Order of two Bloch levels at M in a hexagonal lattice with space group P3̄1m

A particle in the infinite continuum has H = −∇² + V, with

V = 0.4 C₁ − 0.2 C₂
C₁ = cos x + cos y + cos(x − y)
C₂ = cos(2x − y + z) + cos(x − 2y − z) + cos(x + y − z)

The coordinates are the phases bᵢ·r of the cell's reciprocal basis, so ∇² = ∂x² + ∂x∂y + ∂y² + 0.5∂z², with energies in units of ħ²b₁²/2m. Reciprocal vectors G = (h, j, l) have integer entries, and |G|² = h² + hj + j² + 0.5l².

At Bloch vector k = (1/2, 0, 0), sector A is odd under (x, y, z) → (−x, −x + y, z) and (−x, −y, −z). Sector B is even under (−x, −x + y, z) and (−x, −y, −z). Bound their lowest levels, E_A and E_B, and Δ = E_B − E_A.

Bounds are rounded outwards (lower ones down, upper ones up), and each term in a sum's upper bound is rounded up. Percentages and bounds on Δ come from the printed numbers.

Term by term V ≥ −(0.4×3 + 0.2×3) = −1.8, and subdividing the cell proves V ≥ v = −1.21.

Sector A has symmetrized waves of kinetic energy 0.25, 0.75, 1.75, …, of which six are needed.

function | kinetic energy t | mean square
f₁ = sin(x/2) | 0.25 | 1/2
f₂ = sin(3x/2 − y) + sin(x/2 + y) | 1.75 | 1
f₃ = sin(3x/2) | 2.25 | 1/2
f₄ = sin(3x/2 − y + z) + sin(x/2 + y − z) | 2.25 | 1
f₅ = sin(3x/2 − 2y − z) − sin(x/2 − 2y − z) | 3.75 | 1
f₆ = sin(5x/2 − y + z) + sin(3x/2 + y − z) | 5.25 | 1

C₁f₁ = −(1/2) f₁ + (1/2) f₂ + (1/2) f₃
C₂f₁ = −(1/2) f₄ + (1/2) f₅ + (1/2) f₆
Vf₁ = −0.2 f₁ + 0.2 f₂ + 0.2 f₃ + 0.1 f₄ − 0.1 f₅ − 0.1 f₆

So f₁ has energy θ = 0.25 − 0.2 = 0.05, and squared couplings (after normalization) w₂ = 0.2²×2 = 0.08, w₃ = 0.2² = 0.04, w₄ = 0.1²×2 = 0.02, w₅ = 0.1²×2 = 0.02 and w₆ = 0.1²×2 = 0.02. Orthogonal to f₁, H ≥ t + v ≥ 0.75 − 1.21 = −0.46. By the Schur complement, any E below −0.46 with Σ w/(t + v − E) ≤ θ − E is a lower bound. At E = −0.47 the sum is 0.08/1.01 + 0.06/1.51 + 0.02/3.01 + 0.02/4.51 ≤ 0.080 + 0.040 + 0.007 + 0.005 = 0.132, and θ − E = 0.52, so E_A ≥ −0.47. Temple's inequality gives nothing from f₁, since −0.46, the bound on the sector's second level, doesn't exceed θ. V averages 0 in f₂, so f₁ + u f₂ has energy (0.05 + 0.8 u + 3.5 u²)/(1 + 2 u²), and u = −0.11 gives E_A ≤ 0.01.

Sector B starts at t = 0.25, 0.75, 0.75, …, of which seven are needed.

function | t | mean square
g₁ = cos(x/2) | 0.25 | 1/2
g₂ = cos(x/2 − y) | 0.75 | 1/2
g₃ = cos(3x/2 − y) + cos(x/2 + y) | 1.75 | 1
g₄ = cos(3x/2) | 2.25 | 1/2
g₅ = cos(3x/2 − y + z) + cos(x/2 + y − z) | 2.25 | 1
g₆ = cos(3x/2 − 2y − z) + cos(x/2 − 2y − z) | 3.75 | 1
g₇ = cos(5x/2 − y + z) + cos(3x/2 + y − z) | 5.25 | 1

C₁g₁ = (1/2) g₁ + g₂ + (1/2) g₃ + (1/2) g₄
C₂g₁ = (1/2) g₅ + (1/2) g₆ + (1/2) g₇
Vg₁ = 0.2 g₁ + 0.4 g₂ + 0.2 g₃ + 0.2 g₄ − 0.1 g₅ − 0.1 g₆ − 0.1 g₇

Here θ = 0.25 + 0.2 = 0.45, and w₂ = 0.4² = 0.16, w₃ = 0.2²×2 = 0.08, w₄ = 0.2² = 0.04, w₅ = 0.1²×2 = 0.02, w₆ = 0.1²×2 = 0.02 and w₇ = 0.1²×2 = 0.02. E must stay below 0.75 − 1.21 = −0.46. At E = −0.63 the sum is 0.16/0.17 + 0.08/1.17 + 0.06/1.67 + 0.02/3.17 + 0.02/4.67 ≤ 0.942 + 0.069 + 0.036 + 0.007 + 0.005 = 1.059, and θ − E = 1.08, so E_B ≥ −0.63. Temple fails, as −0.46 ≤ θ. V averages 0 in g₂, so g₁ + u g₂ has energy (0.45 + 0.8 u + 0.75 u²)/(1 + u²), and u = −0.69 gives E_B ≤ 0.18.

So far −0.64 ≤ Δ ≤ 0.65, which leaves the order open. Now let P project on a sector's n functions of least kinetic energy, listed above or not. Ritz's upper bound ignores the rest. Schur's lower bound keeps the couplings to them, but lowers V to −1.21 among them. Aronszajn's lowers W = V + 1.21 ≥ 0 to WP(PWP)⁻¹PW, and also bounds the second level, which Temple's inequality needs.

sector | n | Ritz (upper) | Schur | Aronszajn | Temple | (upper − best lower)/splitting | time
A | 1 | 0.05 | −0.47 | −0.47 | no bound | 337% | 4 ms
A | 3 | 0.004 | −0.054 | −0.049 | −0.222 | 34% | 4 ms
A | 7 | −0.016 | −0.033 | −0.032 | −0.124 | 10% | 4 ms
A | 16 | −0.0235 | −0.0298 | −0.0296 | −0.0758 | 4.0% | 5 ms
A | 39 | −0.028336 | −0.028434 | −0.028433 | −0.030091 | 0.063% | 9 ms
A | 89 | −0.0284207 | −0.0284219 | −0.0284219 | −0.0284541 | 0.00078% | 21 ms
B | 1 | 0.45 | −0.63 | −0.52 | no bound | 629% | 4 ms
B | 3 | 0.18 | −0.15 | −0.03 | no bound | 136% | 5 ms
B | 10 | 0.148 | 0.113 | 0.116 | −0.027 | 21% | 6 ms
B | 28 | 0.1284 | 0.1251 | 0.1253 | 0.0965 | 2.0% | 9 ms
B | 65 | 0.125861 | 0.125807 | 0.125808 | 0.124785 | 0.034% | 17 ms
B | 144 | 0.12581300 | 0.12581291 | 0.12581291 | 0.12580965 | 5.8×10⁻⁵% | 52 ms

Hence 0.15423361 ≤ Δ ≤ 0.15423490, and A is lower. Among all the levels at this k (uncertified), E_A is band 1 and E_B is band 2.

First-order perturbation theory gives Δ = 0.4. Second order gives 0.05 − 0.08/1.5 − 0.06/2 − 0.02/3.5 − 0.02/5 ≈ −0.043 for A, which is provably too low, by about 9.5% of |Δ|. For B it gives 0.45 − 0.16/0.5 − 0.08/1.5 − 0.06/2 − 0.02/3.5 − 0.02/5 ≈ 0.037, which is provably too low, by about 58% of |Δ|.

Against E_B ≈ 0.1258, at n = 10 the Ritz value, 0.1475, is 0.0217 too high and the Schur bound, 0.1130, is 0.0128 too low. The omitted part of the state has mean kinetic energy 3.6 and mean potential −0.1 (uncertified), where the bound assumes −1.21. Giving every omitted function the least of their kinetic energies, 2.75, makes the Schur bound 0.0913, which multiplies its error by 2.7. Using the floor −1.8 instead makes the Schur bound 0.0973, which multiplies its error by 2.2.